Moment hierarchy for a Kitaev–Heisenberg–Γ-type model on a three-coordinated hexagonal net, K = (1, 1), J = 0.3, Γ = 0.2

Spins 1/2 with Pauli matrices σ = (X, Y, Z) sit on an infinite three-coordinated hexagonal net. Its 3D cell has twelve sites (A1 to A12), and A12(1,0,−1) is A12 shifted by (1,0,−1) cells. Each cell's 18 bonds form two symmetry classes:
class 1, K₁ = 1: x-bonds A1–A2, A3–A4, A5–A11, A6–A7, A8–A9, A10–A12(1,0,−1) (making dimers)
class 2, K₂ = 1: y-bonds A1–A6, A2–A3, A4–A5, A7–A8, A9–A10(−1,0,1), A11–A12; z-bonds A1–A4(−1,−1,−1), A2–A7(−1,0,−1), A3–A11(0,1,1), A5–A10, A6–A9(0,−1,1), A8–A12(1,1,−1) (making chains)
H = Σ K σᵞᵢσᵞⱼ + J Σ σᵢ·σⱼ + Γ Σ (σᵅᵢσᵝⱼ + σᵝᵢσᵅⱼ) counts each bond once, with J = 0.3 and Γ = 0.2. Here γ is the bond's own axis, and α and β are the other two. Bound the ground-state energy per site, e.

Bounds and proved ranges are rounded outwards (lower ends down, upper ends up). Gaps and percentages come from the printed numbers.

Let k₁, k₂ be the means of ⟨σᵞσᵞ⟩ over each class, c₁, c₂ those of ⟨σ·σ⟩ over each class and g₁, g₂ those of ⟨σᵅσᵝ + σᵝσᵅ⟩ over each class. Then e = 0.5 k₁ + k₂ + 0.15 c₁ + 0.3 c₂ + 0.1 g₁ + 0.2 g₂. A symmetry that permutes the bonds' axes permutes X, Y and Z with them, by a rotation that includes time reversal if the permutation is odd. One bond is diagonal in Bell states, with levels −1.9, −0.7, 0.9, 1.7. Term by term, e ≥ −(3/2) × 1.9 = −2.8500.

Any state bounds e from above. These repeat a unit along the given cell vectors, perhaps with commuting or disjoint gates on top, so that interval arithmetic can evaluate them on the infinite lattice.
optimized unit | repeated by | e ≤
twelve unentangled spins | (1,0,0) (0,1,0) (0,0,1) | −1.15 + 10⁻⁶
twelve spins with 18 commuting gates exp(−iθSᶻSᶻ), one a bond, in local axes | (1,0,0) (0,1,0) (0,0,1) | −1.4164
one 12-site cluster | (1,0,0) (0,1,0) (0,0,1) | −1.3679
one 12-site cluster joined by three 4-site gates | (1,0,0) (0,1,0) (0,0,1) | −1.4437

The matrix ⟨P†Q⟩ over any list of operators is positive semidefinite in every state. A ground state averaged over symmetries keeps its energy, so entries can be equated under translations and 24 point operations, and many vanish or coincide by spin symmetries and time reversal. Optimizing over the remaining entries, or moments, is a semidefinite program, whose dual certificate is verified in interval arithmetic. The list is centred on A1, with 1 included, and reach is the sum of an operator's sites' distances from the centre, in bonds. For example, with A1, A2, A6, A4(−1,−1,−1) as sites 0 to 3, the matrix's real part includes
P \ Q | X₀ | X₁ | X₂ | iZ₀Y₃ | iZ₀Z₁
X₀ | 1 | k₁ | ⟨X₀X₂⟩ | ⟨Y₀Y₃⟩ | (1/2)g₁
X₁ | k₁ | 1 | ⟨X₁X₂⟩ | 0 | (1/2)g₁
X₂ | ⟨X₀X₂⟩ | ⟨X₁X₂⟩ | 1 | 0 | 0
iZ₀Y₃ | ⟨Y₀Y₃⟩ | 0 | 0 | 1 | ⟨Z₁Y₃⟩
iZ₀Z₁ | (1/2)g₁ | (1/2)g₁ | 0 | ⟨Z₁Y₃⟩ | 1

rung | operators added (how many) | moments | e ≥ | relative gap to −1.4437 | seconds
1 | X, Y, Z to reach 1 (12); H's own bond strings to reach 1 (15) | 25 | −1.6735 | 16% | <0.1
2 | X, Y, Z to reach 2 (30) | 115 | −1.6683 | 16% | <0.1
3 | other Pauli strings on bonds to reach 3 (36) | 391 | −1.5738 | 9.0% | <0.1
4 | products of spins two steps apart to reach 2 (81) | 1301 | −1.5483 | 7.2% | 0.7
5 | three-spin products to reach 2 (81) | 1301 | −1.5346 | 6.3% | 2
6 | H's own bond strings to reach 3 (45); three-spin products to reach 3 (243) | 2371 | −1.5101 | 4.6% | 6
Three-spin products live on connected triples.

Starting from rung 5's −1.5346, each group of operators is either dropped or extended by one shell, and the extensions' gains were used to choose rung 6:
operators | e ≥ if dropped | next reach (how many) | moments | e ≥ if extended
X, Y, Z | −1.5712 | 3 (66) | 2666 | −1.5247
H's own bond strings | −1.5362 | 3 (45) | 2371 | −1.5302
other Pauli strings on bonds | −1.5749 | not run | – | –
products of spins two steps apart | −1.5578 | not run | – | –
three-spin products | −1.5483 | 3 (243) | 2371 | −1.5101
Dropping other Pauli strings on bonds costs most, 0.0403 or 44% of that rung's gap. Of the extensions that were run, that of three-spin products gains most, 0.0245 or 27% of that rung's gap.

Rung 6 raises the −2.8500 found by hand to −1.5101, with a separate certificate that isn't printed. So −1.5101 ≤ e ≤ −1.4437, which is 0.2937 to 0.3601 below the unentangled state's −1.15. Diagonalizing 12 sites with periods (1,0,0) (0,1,0) (0,0,1) gives an uncertified −1.5078. Minimizing and maximizing a mean under rung 5 and e ≤ −1.4437 bounds it too.
symmetry-averaged mean | rung 6, uncertified | best trial state | proved range
k₁ | −0.519 | −0.488 | −0.825 to −0.174
k₂ | −0.519 | −0.472 | −0.653 to −0.318
c₁ | −1.496 | −1.439 | not run
c₂ | −1.496 | −1.390 | not run
g₁ | −0.193 | −0.317 | not run
g₂ | −0.193 | −0.316 | −0.491 to 0.223

At other values of Γ, rung 5 and a state with commuting gates, its repeating unit and angles chosen afresh for each row, give these bounds, beside some of the rung's uncertified means:
Γ | e ≥ | e ≤ | relative gap | g₁ | g₂
−0.4 | −1.5762 | −1.4165 | 11% | 0.18 | 0.18
−0.2 | −1.5297 | −1.3642 | 12% | 0.12 | 0.12
0 | −1.5092 | −1.3261 | 14% | 0.00 | 0.00
0.4 | −1.6086 | −1.5382 | 4.6% | −0.31 | −0.31
0.6 | −1.7193 | −1.6782 | 2.4% | −0.42 | −0.42
1 | −2.0132 | −2.0009 | 0.61% | −0.55 | −0.55